Exactly solvable pieces for the SU(4) Heisenberg model on a bond-depleted body-centred cubic lattice, J = (1, 1)

SU(4) spins, each with four colours, sit on an infinite body-centred cubic lattice with 1/5 of its bonds removed. Its 3D cell has five sites (A, B1 to B4), and B2(1,0,0) is B2 shifted by (1,0,0) cells. Each cell's 16 bonds form two symmetry classes:
class 1, J₁ = 1: B1–B2, B1–B2(1,0,0), B1–B3, B1–B3(−1,0,0), B2–B4, B2–B4(−1,0,0), B3–B4, B3–B4(1,0,0) (making one-dimensional strands)
class 2, J₂ = 1: A–B1(0,0,−1), A–B1(−1,0,−1), A–B2, A–B2(1,0,0), A–B3(0,−1,−1), A–B3(−1,−1,−1), A–B4(0,−1,0), A–B4(1,−1,0) (making one-dimensional strands)
H = Σ J Pᵢⱼ counts each bond once, and Pᵢⱼ swaps two sites' colours. Bound the ground-state energy per site, e.

Decimal bounds are rounded outwards (lower ones down, upper ones up). Gaps and percentages come from the printed numbers.

Let pₖ be the mean of ⟨P⟩ over class k. The classes have 8/5 and 8/5 bonds per site, so e = (8/5)p₁ + (8/5)p₂. An operator inequality on a small piece, averaged over its symmetry copies, constrains p₁ and p₂ in any state. Minimizing e under such constraints gives a lower bound. A piece's sites are numbered as listed. The sum C of all swaps within a set equals Σ (column − row) over the boxes of its Young diagram, which has at most four rows, and subsets' diagrams combine by the Littlewood–Richardson rule. Diagrams are given by row lengths, in the order of the C terms.

Single bonds allow −1 ≤ p₁, p₂ ≤ 1, so e ≥ −16/5, with the optimum p = (−1, −1).

Stars.
(a) On the six-arm star {B1, B2, B3, A(0,0,1), B2(1,0,0), B3(−1,0,0), A(1,0,1)}, P₁₂+P₁₃+P₁₄+P₁₅+P₁₆+P₁₇ = C(1…7) − C(2…7) has minimum −3, at [2³,1] [2³] (C = −6, −3), [3,2,1,1] [3,2,1] (C = −3, 0) and [4,1³] [4,1,1] (C = 0, 3), and next −2. Its bonds 1–2, 1–3, 1–5, 1–6 (class 1) and 1–4, 1–7 (class 2) give 4p₁ + 2p₂ ≥ −3, which the last optimum's −6 violates.
(b) On the eight-arm star {A, B2, B1(0,0,−1), B2(1,0,0), B4(0,−1,0), B1(−1,0,−1), B3(0,−1,−1), B4(1,−1,0), B3(−1,−1,−1)}, P₁₂+P₁₃+P₁₄+P₁₅+P₁₆+P₁₇+P₁₈+P₁₉ = C(1…9) − C(2…9) has minimum −3, at [3,3,2,1] [3,3,2] (C = −3, 0), [4,2,2,1] [4,2,2] (C = −1, 2), [4,3,1,1] [4,3,1] (C = 1, 4) and others, and next −2. Its eight bonds of class 2 give 8p₂ ≥ −3, which the last optimum's −8 violates.
By (a) and (b), e = (2/5)(4p₁ + 2p₂) + (1/10)(8p₂) ≥ −6/5 − 3/10 = −3/2, now at p = (−9/16, −3/8).

Complete multipartite pieces.
(c) On the complete bipartite graph of 2 + 4 sites {B1, B4, B2, B3, B2(1,0,0), B3(−1,0,0)}, P₁₃+P₁₄+P₁₅+P₁₆+P₂₃+P₂₄+P₂₅+P₂₆ = C(1…6) − C(3…6) − C(1,2) has minimum −4, at [2,2,1,1] [2,2] [1,1] (C = −5, 0, −1), [3,1³] [3,1] [1,1] (C = −3, 2, −1), [2,2,1,1] [2,1,1] [2] (C = −5, −2, 1) and others, and next −3. Its eight bonds of class 1 give 8p₁ ≥ −4, which the last optimum's −9/2 violates.
By (b) and (c), e = (1/5)(8p₂) + (1/5)(8p₁) ≥ −3/5 − 4/5 = −7/5, now at p = (−1/2, −3/8).

Trial states give upper bounds.
A group of n sites, antisymmetrized in n colours, has P = −1 inside. Between groups of n and m sites with s colours in common, ⟨P⟩ = s/(nm).
Colour {A, B2, A(−1,0,0), B4(0,−1,0)} with 1,2,3,4, {B1, B3, B4, B3(−1,0,0)} with 1,2,3,4, {B1(0,0,1), A(0,0,2), B2(0,0,2)} with 1,2,3 and {B2(0,0,1), B4(0,0,1), B1(−1,0,1), B3(−1,0,1)} with 1,2,3,4, and repeat by (2,−1,0), (1,1,0) and (1,0,1). Then p₁ = (8 × (−1) + 16 × 1/4)/24 = −1/6 and p₂ = (6 × (−1) + 18 × 1/4)/24 = −1/16, so e ≤ −11/30 < −0.3666.
Random colours have e = 4/5, and the trial state gains 7/6 on that.

Each row keeps the pieces above it, except in the last column. Gaps run from the exact fractions above to the −11/30 of the trial state, relative to that gain.
pieces added | inequalities kept for these pieces (the strongest for each left side) | e ≥ | gap | e ≥ from these and single bonds
single bonds | 4 | −3.2000 | 243% | −3.2000
stars | 6 | −1.5000 | 97% | −1.5000
complete multipartite pieces | 4 | −1.4000 | 89% | −1.6000
The last column also rests on:
  8p₂ ≥ −4, from equal weights on the complete bipartite graph of 2 + 4 sites {A, A(1,0,0), B1(0,0,−1), B2(1,0,0), B3(0,−1,−1), B4(1,−1,0)}
  for complete multipartite pieces, e = (1/5)(8p₂) + (1/5)(8p₁) ≥ −4/5 − 4/5 = −8/5
Of the inequalities kept in all rows together, six aren't printed above, as no bound in the table needs them.

So −1.4000 ≤ e ≤ −0.3666. The trial state leaves slack 5/2 in (b) and 8/3 in (c). Multiplied by 1/5 and 1/5, that is 48% and 52% of the gap of 31/30. With e ≤ −11/30, single bonds and the lettered inequalities force −0.500 ≤ p₁ ≤ 0.146; −0.375 ≤ p₂ ≤ 0.271.

With unweighted pieces alone, the bound depends on the number of colours as follows:
colours | inequalities that decide | e ≥
2 | 4p₁ + 2p₂ ≥ −1 (six-arm star); 8p₂ ≥ −1 (eight-arm star) | −1/2
3 | 4p₁ + 2p₂ ≥ −2 (six-arm star); 8p₂ ≥ −2 (eight-arm star) | −1
4 | 8p₂ ≥ −3 (eight-arm star); 8p₁ ≥ −4 (complete bipartite graph of 2 + 4 sites) | −7/5
5 | 4p₁ + 2p₂ ≥ −4 (six-arm star); 8p₂ ≥ −4 (eight-arm star) | −2
6 | 4p₁ + 2p₂ ≥ −5 (six-arm star); 8p₂ ≥ −5 (eight-arm star) | −5/2
8 | p₁ ≥ −1 (bond); 8p₂ ≥ −7 (eight-arm star) | −3